Casimir inequalities for a spin-(½, 1, ½, ½) Heisenberg strip with four sites and one heptagon per cell

Each cell n ∈ ℤ has spins aₙ, bₙ, cₙ and dₙ of lengths ½, 1, ½ and ½ (ħ = 1), and

H = Σₙ [aₙ·bₙ + aₙ·dₙ + cₙ·aₙ₊₁ + bₙ·bₙ₊₁ + dₙ·cₙ₊₁].

Bound the ground-state energy per cell, e, in exact rationals by adding angular momenta.

Bounds and percentage ranges are rounded outwards (lower ends down, upper ends up), but a fraction's decimal after ≈ is rounded to the nearest. The gap and percentages come from the printed bounds.

Averaged over n, let x = ⟨aₙ·bₙ⟩, y = ⟨aₙ·dₙ + cₙ·aₙ₊₁⟩/2, z = ⟨bₙ·bₙ₊₁⟩ and u = ⟨dₙ·cₙ₊₁⟩, so that e = x + 2y + z + u. A block here is two groups of spins, with one coupling inside each and one between them. The pairs in a group of total length A add up to [A(A + 1) − Σs(s + 1)]/2, and groups of lengths A ≥ B have a scalar product in [−B(A + 1), AB]. A block's lowest level, averaged over its images under the lattice's symmetries, is a linear inequality on the means, and a linear program combines these.

Single bonds give x ≥ −1, y ≥ −3/4, z ≥ −2 and u ≥ −3/4, so e ≥ −1 − 3/2 − 2 − 3/4 = −21/4 = −5.25.

Blocks of three spins:
- a₁·(b₁ + d₁) ≥ −½×(3/2 + 1), so x + y ≥ −5/4 (the last optimum had −7/4).
- c₂·(d₁ + a₃) ≥ −½×(1 + 1), so y + u ≥ −1 (was −3/2).
- b₂·(b₁ + b₃) ≥ −1×(2 + 1), so z ≥ −3/2 (was −2).
Then e = (x + y) + (y + u) + z ≥ −5/4 − 1 − 3/2 = −15/4 = −3.75. An optimal point is x = −1, y = −1/4, z = −3/2, u = −3/4.

Blocks of four spins:
- a₂·(c₁ + b₂ + d₂) ≥ −½×(2 + 1), so x + 2y ≥ −3/2.
- b₂·(b₁ + a₂ + b₃) ≥ −1×(5/2 + 1), so x + 2z ≥ −7/2 (was −4).
Then e = (1/2)(x + 2y) + (1/2)(x + 2z) + (y + u) ≥ −3/4 − 7/4 − 1 = −7/2 = −3.5. An optimal point is x = −1, y = −1/4, z = −5/4, u = −3/4. Such blocks of five or six gain nothing in x, y, z and u alone.

Bring in the uncoupled p = ⟨bₙ·cₙ + dₙ·bₙ₊₁⟩/2, q = ⟨aₙ·bₙ₊₁ + bₙ·aₙ₊₁⟩/2, r = ⟨aₙ·cₙ₊₁ + dₙ·aₙ₊₂⟩/2 and t = ⟨bₙ·bₙ₊₂⟩, which must cancel in the end:
- With b₁ + a₂ + b₃ of length ½, 3/2 or 5/2, 5 b₂·(b₁ + a₂ + b₃) + 2 (b₁·a₂ + b₁·b₃ + a₂·b₃) is at least −5 − 4 = −9, −25/2 − 1 = −27/2 or −35/2 + 4 = −27/2, so 5x + 10z + 4q + 2t ≥ −27/2.
- (d₁ + c₂ + a₃)² ≥ 3/4 (spin ½ or more) puts its three pairs' sum at or above (3/4 − 3×3/4)/2, so y + u + r ≥ −3/4.
- With c₁ + a₂ of length 0 or 1, −b₁·(c₁ + a₂) + c₁·a₂ is at least 0 − 3/4 = −3/4 or −1 + 1/4 = −3/4, so y − p − q ≥ −3/4.
- With d₁ + c₂ of length 0 or 1, −b₂·(d₁ + c₂) + d₁·c₂ is at least 0 − 3/4 = −3/4 or −1 + 1/4 = −3/4, so u − 2p ≥ −3/4.
- With d₁ + b₂ of length ½ or 3/2, −3 a₃·(d₁ + b₂) + d₁·b₂ is at least −3/4 − 1 = −7/4 or −9/4 + 1/2 = −7/4, so p − 3q − 3r ≥ −7/4.
- b₁·b₃ ≤ 1×1, so t ≤ 1.
Then e = (1/2)(x + 2y) + (1/10)(5x + 10z + 4q + 2t) + (3/5)(y + u) + (9/25)(y + u + r) + (1/25)(y − p − q) + (1/25)(u − 2p) + (3/25)(p − 3q − 3r) − (1/5)t ≥ −3/4 − 27/20 − 3/5 − 27/100 − 3/100 − 3/100 − 21/100 − 1/5 = −86/25 = −3.44. An optimal point is x = −4/5, y = −7/20, z = −129/100, u = −13/20, p = 1/20, q = 7/20, r = 1/4, t = 1.

All two-group blocks of up to six among nine consecutive spins (ordered a₁, b₁, c₁, d₁, a₂, …), with 21 unknowns, give e ≥ −107/32 ≈ −3.3438 from 12 inequalities, a separate certificate that is not printed. The uncoupled p, q, r and t were picked with hindsight, by trying subsets of the means in this program's certificate.

From above, take products of blocks in which two groups at full length are coupled to their least total spin. The projection theorem gives the moments, and a bond between blocks has their product. Periods of 1 and 2 cells were searched.
- Single spins, repeated every two cells: point a₁, c₁, b₂, c₂, d₂ up and b₁, d₁, a₂ down. Then x = −1/2, y = (−3×1/4 + 1/4)/4 = −1/8, z = −1 and u = (−1/4 + 1/4)/2 = 0, so e ≤ −7/4 = −1.75.
- Pairs, repeated every two cells: couple d₁ with c₂ to a singlet, so that ⟨d₁·c₂⟩ = −3/4; likewise d₂ with c₃; point a₁, b₂ up and b₁, a₂ down. Then x = −1/2, y = 0, z = −1 and u = −3/4, so e ≤ −9/4 = −2.25.
- Up to five spins, repeated every two cells: couple a₁ + b₂ (spin 3/2) with b₁ + a₂ (spin 3/2) to a singlet, so that, for example, ⟨a₁·a₂⟩ = −5/12, ⟨b₁·b₂⟩ = −5/3 and ⟨a₁·b₁⟩ = −5/6; couple d₁ with c₂ to a singlet, so that ⟨d₁·c₂⟩ = −3/4; likewise d₂ with c₃. Then x = −5/6, y = 0, z = (−5/3 + 0)/2 = −5/6 and u = −3/4, so e ≤ −29/12 ≈ −2.4167.

Numerically, weighted clusters of 11 spins certify e ≥ −3.234 (0.2 s for the best cluster tried), and a matrix-product state of bond dimension 32 certifies e ≤ −2.910 (2 s). The gap between the rational bounds −107/32 (from all two-group blocks) and −29/12 is 0.927, about 32% of |e| ≈ 2.910. By the numerical bounds, the rational lower bound's own error is 11 to 47% of that gap.

The matrix-product state has x = −0.614, y = −0.254, z = −1.218, u = −0.570, p = −0.034, q = 0.313, r = 0.125 and t = 0.644 (uncertified). Its excess over −86/25, which includes its own error, is the sum of each inequality's slack times its multiplier:

inequality | slack | multiplier | product
x + 2y ≥ −3/2 | 0.378 | 1/2 | 0.189
5x + 10z + 4q + 2t ≥ −27/2 | 0.790 | 1/10 | 0.079
y + u ≥ −1 | 0.176 | 3/5 | 0.106
y + u + r ≥ −3/4 | 0.051 | 9/25 | 0.018
y − p − q ≥ −3/4 | 0.217 | 1/25 | 0.009
u − 2p ≥ −3/4 | 0.248 | 1/25 | 0.010
p − 3q − 3r ≥ −7/4 | 0.402 | 3/25 | 0.048
t ≤ 1 | 0.356 | 1/5 | 0.071

These products, from the rounded means, add up to 0.530.

With coupling J on the u bonds, e = x + 2y + z + Ju. Leaving out the uncoupled pairs, the inequalities above give:

J | optimal x, y, z, u | e ≥
0 to 1 | −1/2, −1/2, −3/2, −1/2 | −3 − (1/2)J
1 to 4 | −1, −1/4, −5/4, −3/4 | −11/4 − (3/4)J